Free energy of the lattice gas with at most two particles to a bond on the body-centred cubic lattice

The infinite body-centred cubic lattice has a site at each integer (x,y,z). Bonds join sites that differ by (1,0,0), (0,1,0), (0,0,1) or (1,1,1). Each site holds n = 0 to 2 particles, and cᵢⱼ is 1 if nᵢ + nⱼ > 2 and otherwise 0. The Boltzmann weight has a factor (1 − cᵢⱼ) for each bond and (2/3)^nᵢ for each site. Z sums these weights on a box of N sites with free boundaries. Bound p = lim (ln Z)/N, which is −βf per site.

Bounds are rounded outwards (lower ones down, upper ones up), and the gaps between them come from the printed numbers.

Give the states 0, 1, 2 independent probabilities (3/5, 2/5, 0) on every site, which breaks no exclusion. By Gibbs–Bogoliubov, p is at least any state's entropy plus its mean log weight, here 0.6730 + (2/5) ln(2/3), so p ≥ 0.5108.

Order the sites by z, then y, then x, and write the weight as a product of one factor W per site, which depends on that site and on a few earlier ones, its shield. Summing over the last site turns its W into a number R(shield), and so on backwards, so each site multiplies Z by between min R and max R. Moving a positive factor from some sites in one W to their translates in another leaves p unchanged, and can make R more even. Site 0 is the origin, and its shield is the first k of 1, 2, … = (−1,0,0), (0,−1,0), (0,0,−1), (−1,−1,−1), (1,−1,0), (0,1,−1), (1,0,−1), (−1,−1,0), (−1,0,−1), (0,−1,−1), (1,1,−1), (−1,1,−1). States that break an exclusion within the shield cannot occur, and are left out.

With nothing moved, only the sites that interact with site 0 matter.
W = (1 − c₀₁)(1 − c₀₂)(1 − c₀₃)(1 − c₀₄) · (2/3)^n₀, so R(0000) = 1 + 2/3 + 4/9 = 19/9, R(0001) = R(0010) = R(0011) = R(0100) = R(0101) = R(0110) = R(0111) = R(1000) = R(1001) = R(1010) = R(1011) = R(1100) = R(1101) = R(1110) = R(1111) = 1 + 2/3 = 5/3, and otherwise R = 1.
Hence 1 ≤ e^p ≤ 19/9, and 0.000 ≤ p ≤ 0.748.

At k = 4, move factors from 3 to 0; 1 to 0; 2 to 0 and 4 to 0.
W = (1 − c₀₁)(1 − c₀₂)(1 − c₀₃)(1 − c₀₄) · (2/3)^n₀ · (12/13)^(n₀ − n₃) · (23/24)^(3n₀² − n₁² − n₂² − n₄²). The 81 sums run from R(0020) = 1.174 to R(2222) = 1.956.
Hence, rounding outwards, 1.173 ≤ e^p ≤ 1.956, and 0.159 ≤ p ≤ 0.671.

Next, arbitrary moved factors are optimized for each side separately, the lower one by a local search. The upper bound is then the Markov entropy decomposition, which replaces the entropy per site by that of a site given its shield. Gaps are relative to Δ ≈ 0.515, the midpoint of the best bounds.
k | shield states | p ≥ | p ≤ | gap/Δ | time
4 | 81 | 0.510 | 0.600 | 17% | 0.4 s
5 | 162 | 0.510 | 0.550 | 7.8% | 0.7 s
6 | 324 | 0.510 | 0.550 | 7.8% | 0.8 s
7 | 756 | 0.510 | 0.528 | 3.5% | 1 s
8 | 1,078 | 0.510 | 0.528 | 3.5% | 2 s
9 | 1,815 | 0.510 | 0.528 | 3.5% | 4 s
10 | 3,558 | 0.5116 | 0.5176 | 1.2% | 7 s
11 | 6,257 | 0.5116 | 0.5176 | 1.2% | 13 s
12 | 13,020 | 0.5116 | 0.5176 | 1.2% | 20 s

Adding (0,−1,−1) at k = 10 divides the gap by 3.0, while adding (−1,−1,0) at k = 8 doesn't change it to the digits shown. The table's lower bounds first beat the product state's at k = 10. The Bethe approximation, 0.5156, is not excluded by the bounds. At k = 6, the upper bound is 0.748 with nothing moved, 0.600 with one-site factors and 0.550 with pairs, as with all factors.

The local distribution that attains the k = 12 upper bound has, uncertified, ⟨nᵢ⟩ = 0.393, against 0.400 in the product state. With the weight (2/3)^(nᵢ) changed to w^(nᵢ), w = 20/33 gives p ≤ 0.4812 and w = 11/15 gives p ≤ 0.5561. As p is convex in ln w, with slope ⟨nᵢ⟩, chords to p ≥ 0.5116 prove 0.31 ≤ ⟨nᵢ⟩ ≤ 0.47, averaged over sites. For the entropy s = p − ⟨nᵢ⟩ ln(2/3) that means 0.637 ≤ s ≤ 0.709, out of ln 3 = 1.099.